Two-sided bounds for a Dirac particle in the Pöschl–Teller well

In the continuum in two dimensions (ħ = c = 1, unit mass), the radial Dirac equations are G′ + κG/r = (1 + E − V)F and F′ − κF/r = (1 − E + V)G, with V = −2.4 sech²(0.5r). Bound the lowest level above −1 for κ = −1/2, κ = −3/2 and κ = 1/2. Errors are relative to the binding energy 1 − E.

Bounds are rounded outwards (lower ones down, upper ones up). Errors come from the printed numbers.

Eliminating F shows that Q = ∫[(G′ + κG/r)²/(1 + E − V) + (1 − E + V)G²] dr vanishes on an eigenfunction. Its denominator is positive for E > −1, as V ≤ 0. Completing the square with any guess y(r) for −F/G gives Q ≥ ∫(1 + y²)(L − E)G² dr, where L = V + (1 − y² + y′ − 2κy/r)/(1 + y²). So E ≥ inf L. Since Q falls as E rises, any G with Q < 0 at a trial energy under 1 puts a level below it (Talman's minimax). Averages are taken in G². From a simple start, and with coefficients from convex optimization, each step adds the term that does best and can be rounded and proved in interval arithmetic, with near ties going to the shorter formula. A few of the others, picked by rank, are compared with it, using unrounded and uncertified optima. The tables give L at a few radii, the lower bound's error, and the time to round and prove it. Errors are measured from the middle of a validated node count's interval.

Take κ = −1/2.
1. With y = 0.3, L = V + (0.91 + 0.3/r)/1.09 ≥ −0.91, tightest at r ≈ 0.64.
2. Adding r/(25 + r²) removes 91% of the error. That gain would be 89% as large with r/√(4 + r²) and 24% with r/(0.2 + r). The constant drops out. With y = 12r/(25 + r²), y′ + y/r = 600/(25 + r²)² and L ≥ −0.508, tightest at r ≈ 1.0.
3. Adding r/√(4 + r²) removes 79% of the error. That gain would be 97% as large with r/(4 + r²) and under 1% with e^(−5r). With y = 21r/(25 + r²) − 0.758r/√(4 + r²), y′ + y/r = 1050/(25 + r²)² − 0.758(8 + r²)/(4 + r²)^(3/2) and L ≥ −0.478, tightest at r ≈ 0 and 1.3.
4. Adding r/(5 + r) removes 46% of the error. That gain would be 87% as large with r e^(−0.2r) and 33% with r e^(−5r). With y = 21r/(25 + r²) − 1.1r/√(4 + r²) + 0.929r/(5 + r), y′ + y/r = 1050/(25 + r²)² − 1.1(8 + r²)/(4 + r²)^(3/2) + 0.929(10 + r)/(5 + r)² and L ≥ −0.4743, tightest at r ≈ 0.50 and 1.5.
A node count gives −0.46998 < E < −0.46997.
step | L(0.1) | L(0.42) | L(0.89) | L(1.6) | L(3) | error | time
1 | 1.19 | −0.81 | −0.84 | −0.33 | 0.49 | 30% | 10 ms
2 | −0.442 | −0.464 | −0.504 | −0.463 | −0.246 | 2.6% | 60 ms
3 | −0.4777 | −0.4737 | −0.4730 | −0.4741 | −0.3778 | 0.55% | 0.2 s
4 | −0.4584 | −0.4737 | −0.4711 | −0.4741 | −0.4171 | 0.29% | 0.2 s
G = √r e^(−r) has ⟨V⟩ ≈ −1.85138 and ⟨1²/(0.589 − V)⟩ ≈ 0.43979, whose sum is below −1.411, so E ≤ −0.411 (4.0%). G = √r e^(−1.61√(r² + 1)) has ⟨V⟩ ≈ −1.944103 and ⟨(1.61r/√(1 + r²))²/(0.5312 − V)⟩ ≈ 0.475247, whose sum is below −1.4688, so E ≤ −0.4688 (0.080%). The Schrödinger equation gives about −0.46351, rest mass included, which these bounds exclude even without the node count.

Take κ = −3/2.
1. With y = 0.5, L = V + (0.75 + 1.5/r)/1.25 ≥ −0.111, tightest at r ≈ 1.1.
2. Adding r/(25 + r²) removes 94% of the error. That gain would be 86% as large with r e^(−0.2r). The constant drops out. With y = 10.3r/(25 + r²), y′ + 3y/r = 20.6(50 + r²)/(25 + r²)² and L ≥ 0.176, tightest at r ≈ 1.3.
3. Adding r/√(1 + r²) removes 43% of the error. That gain would be 96% as large with r/(1 + r²). With y = 10.8r/(25 + r²) − 0.036r/√(1 + r²), y′ + 3y/r = 21.6(50 + r²)/(25 + r²)² − 0.036(4 + 3r²)/(1 + r²)^(3/2) and L ≥ 0.184, tightest at r ≈ 0, 1.2 and 5.9.
A node count gives 0.19450 < E < 0.19451.
step | L(0.4) | L(0.85) | L(1.4) | L(2.2) | L(4) | error | time
1 | 1.293 | −0.002 | −0.066 | 0.283 | 0.730 | 38% | 20 ms
2 | 0.231 | 0.194 | 0.177 | 0.211 | 0.228 | 2.3% | 60 ms
3 | 0.188 | 0.188 | 0.186 | 0.212 | 0.215 | 1.3% | 0.2 s
G = r^(3/2) e^(−1.4r) has ⟨V⟩ ≈ −1.52707 and ⟨1.4²/(1.22 − V)⟩ ≈ 0.74693, whose sum is below −0.78, so E ≤ 0.22 (3.2%). G = r^(3/2) e^(−1.76√(r² + 1)) has ⟨V⟩ ≈ −1.547783 and ⟨(1.76r/√(1 + r²))²/(1.1956 − V)⟩ ≈ 0.743382, whose sum is below −0.8044, so E ≤ 0.1956 (0.14%).

Take κ = 1/2.
1. With y = −0.62/r + 0.4, y′ − y/r = 1.24/r² − 0.4/r and L ≥ −0.215, tightest at r ≈ 1.2.
2. Adding r/(25 + r²) removes 96% of the error. That gain would be 96% as large with r e^(−0.2r). With y = −0.55/r − 0.075 + 9.24r/(25 + r²), y′ − y/r = 1.1/r² + 0.075/r − 18.48r²/(25 + r²)² and L ≥ 0.039, tightest at r ≈ 0.58 and 1.6.
3. Adding r e^(−2r) removes 80% of the error. That gain would be 99% as large with r/√(4 + r²). With y = −0.541/r − 0.22 + 11.224r/(25 + r²) + 0.446r e^(−2r), y′ − y/r = 1.082/r² + 0.22/r − 22.448r²/(25 + r²)² − 0.892r e^(−2r) and L ≥ 0.0481, tightest at r ≈ 0.41, 1.0 and 2.0.
A node count gives 0.05036 < E < 0.05037.
step | L(0.2) | L(0.63) | L(1.2) | L(2) | L(3) | error | time
1 | 0.363 | 0.170 | −0.214 | 0.085 | 0.499 | 28% | 50 ms
2 | 0.110 | 0.040 | 0.045 | 0.047 | 0.095 | 1.2% | 0.2 s
3 | 0.0740 | 0.0499 | 0.0485 | 0.0482 | 0.0545 | 0.24% | 0.3 s
G = r^(3/2) e^(−1.4r) has ⟨V⟩ ≈ −1.52707 and ⟨(2/r − 1.4)²/(1.081 − V)⟩ ≈ 0.60692, whose sum is below −0.919, so E ≤ 0.081 (3.2%). G = r^(3/2) e^(−1.88√(r² + 1.44)) has ⟨V⟩ ≈ −1.550376 and ⟨(2/r − 1.88r/√(1.44 + r²))²/(1.0516 − V)⟩ ≈ 0.601906, whose sum is below −0.9484, so E ≤ 0.0516 (0.13%).

Without the node counts, the best bounds above put E(−3/2) − E(−1/2) between 0.652 and 0.670, and E(1/2) − E(−3/2) between −0.148 and −0.132, which fixes the sign of this spin–orbit splitting.